A particle in a floor plan of 14 rectangles

· · · A · ·
· · B C D E
F G H I J ·
· K L M N ·

The columns are 2, 3, 2, 2, 1 and 2 wide, and the rows, from the top, 4, 3, 2 and 1 high. Bound the lowest eigenvalue λ of the continuum −∇² in the lettered region, with ψ = 0 on its walls. How much does λ rise when one rectangle is removed?

Bounds, including those on each rise, are rounded outwards (lower ones down, upper ones up). Gaps and rises come from the printed bounds.

Enlarging the region lowers λ, so the enclosing 12×10 box gives λ ≥ π²(1/144 + 1/100) ≥ 0.1672. Rounding it into a disc of the same area 57 also lowers it (Faber–Krahn), so λ ≥ 2.4048²π/57 ≥ 0.3187. Along a wall-to-wall chord of length ℓ, the kinetic energy is at least π²/ℓ² per unit probability. Summed over the axis-parallel chords through a point, 1/ℓ² is 1/100 + 1/100 = 1/50 in I; 1/100 + 1/64 = 41/1600 in M; 1/100 + 1/49 = 149/4900 in C; 1/100 + 1/36 = 17/450 in H and J; 1/64 + 1/36 = 25/576 in L and N; 1/49 + 1/36 = 85/1764 in B and D; and no less in A, E, F, G and K. So λ ≥ π²/50 ≥ 0.1973.

The inscribed 5×6 rectangle BCDHIJLMN gives λ ≤ 61π²/900 ≤ 0.6690. A better trial state mixes the normalized ground states of four rectangles, each extended by zero: u₁ on BCDHIJLMN (5×6, level 0.6690), u₂ on GHIJKLMN (8×3, level 1.251), u₃ on BCDE (7×3, level 1.299) and u₄ on ACIM (2×10, level 2.567). Where they overlap, (∫uᵢuⱼ, ∫∇uᵢ·∇uⱼ) is (0.457, 0.197) for u₁u₂; (0.515, 0.246) for u₁u₃; (0.540, 0.267) for u₁u₄; (0.137, 0.0348) for u₂u₄; (0.439, 0.132) for u₃u₄. These are rounded to the safe side, and ψ = 10u₁ + 2u₂ + u₃ + u₄ has ∫ψ² ≥ 146.806 and ∫|∇ψ|² ≤ 94.3132, so λ ≤ 0.6425.

Hersch's method gives each shared edge its own number p, and adds p∫ψ² over that edge to the energy on one side and −p∫ψ² on the other, which changes nothing in total. Each rectangle then separates into intervals with these Robin coefficients at their ends (∞ at walls), and λ is at least the lowest rectangle's level. The table gives each interval's two coefficients and its ground state, with rounded constants and coordinates measured within the rectangle, and adds up the exact levels, each rounded down.

rectangle | x ends: ground state | y ends: ground state | level ≥
A | (∞, ∞): sin(πx/2) | (−1.39, ∞): sinh(1.39(4−y)) | 2.467 − 1.932 = 0.535
B | (∞, −0.25): sin(0.583x) | (−0.12, ∞): sin(0.434(3−y)) | 0.339 + 0.188 = 0.527
C | (0.25, 0.46): cos(0.556x − 0.42) | (0.07, 1.39): sin(0.466(3−y) + 0.32) | 0.309 + 0.216 = 0.525
D | (−0.46, 0.83): sinh(0.102(1−x) + 0.12) | (0.55, ∞): sin(0.737(3−y)) | −0.011 + 0.543 = 0.532
E | (−0.83, ∞): sinh(0.752(2−x)) | (∞, ∞): sin(πy/3) | −0.566 + 1.096 = 0.530
F | (∞, −1.4): sinh(1.39x) | (∞, ∞): sin(πy/2) | −1.930 + 2.467 = 0.537
G | (1.4, −0.82): sinh(0.817x + 0.67) | (0.8, ∞): sin(1.10(2−y)) | −0.668 + 1.209 = 0.541
H | (0.82, −0.1): sin(0.430x + 0.48) | (0.85, 0.12): cos(0.585y − 0.97) | 0.184 + 0.342 = 0.526
I | (0.1, 0.71): cos(0.547x − 0.18) | (0.93, −0.07): sin(0.476y + 0.47) | 0.299 + 0.226 = 0.525
J | (−0.71, ∞): sin(0.906(1−x)) | (0.82, −0.55): sinh(0.520y + 0.75) | 0.821 − 0.271 = 0.550
K | (∞, −0.38): sinh(0.219x) | (∞, −0.8): sin(0.759y) | −0.048 + 0.576 = 0.528
L | (0.38, −0.07): cos(0.325x − 0.86) | (∞, −0.85): sin(0.661y) | 0.105 + 0.436 = 0.541
M | (0.07, 0.99): sin(0.580(2−x) + 0.53) | (∞, −0.93): sin(0.455y) | 0.336 + 0.207 = 0.543
N | (−0.99, ∞): sin(0.173(1−x)) | (∞, −0.82): sin(0.722y) | 0.029 + 0.520 = 0.549

Hence λ ≥ 0.525, set by C and I. Subdividing tightens this. Each row below uses the optimal p on its grid for the lower bound, and Rayleigh–Ritz with piecewise biquadratic functions for the upper one. Graded parts grow as 1:3:5:… from both ends.

parts per side | numbers p | functions | lower | upper | gap/upper | time
1 | 18 | 37 | 0.528 | 0.578 | 8.7% | 9 ms
2 equal | 92 | 185 | 0.541 | 0.570 | 5.1% | 20 ms
4 equal | 408 | 817 | 0.552 | 0.567 | 2.6% | 50 ms
8 equal | 1712 | 3425 | 0.5592 | 0.5653 | 1.1% | 0.2 s
8 graded | 1712 | 3425 | 0.5618 | 0.5647 | 0.51% | 0.2 s
16 graded | 7008 | 14017 | 0.56376 | 0.56458 | 0.15% | 1.1 s

The certificate's 0.525 closes 84% of the gap between Faber–Krahn's 0.3187 and the upper bound 0.56458.

Removing a rectangle can only raise λ. The same method encloses the new level, here for seven of the rectangles, favouring the well-occupied ones, beside the (uncertified) probability that each held before. Rises are measured from [0.56376, 0.56458].

removed | probability | lower | upper | rise
B | 13% | 0.9445 | 0.9478 | 67% to 69%
C, which cuts off A | 33% | 1.098 | 1.102 | 94% to 96%
E | 1.3% | 0.6028 | 0.6039 | 6.7% to 7.2%
G, which cuts off F | 1.1% | 0.5949 | 0.5961 | 5.3% to 5.8%
H | 16% | 0.8578 | 0.8619 | 51% to 53%
I | 24% | 1.086 | 1.092 | 92% to 94%
J | 2.0% | 0.6933 | 0.6959 | 22% to 24%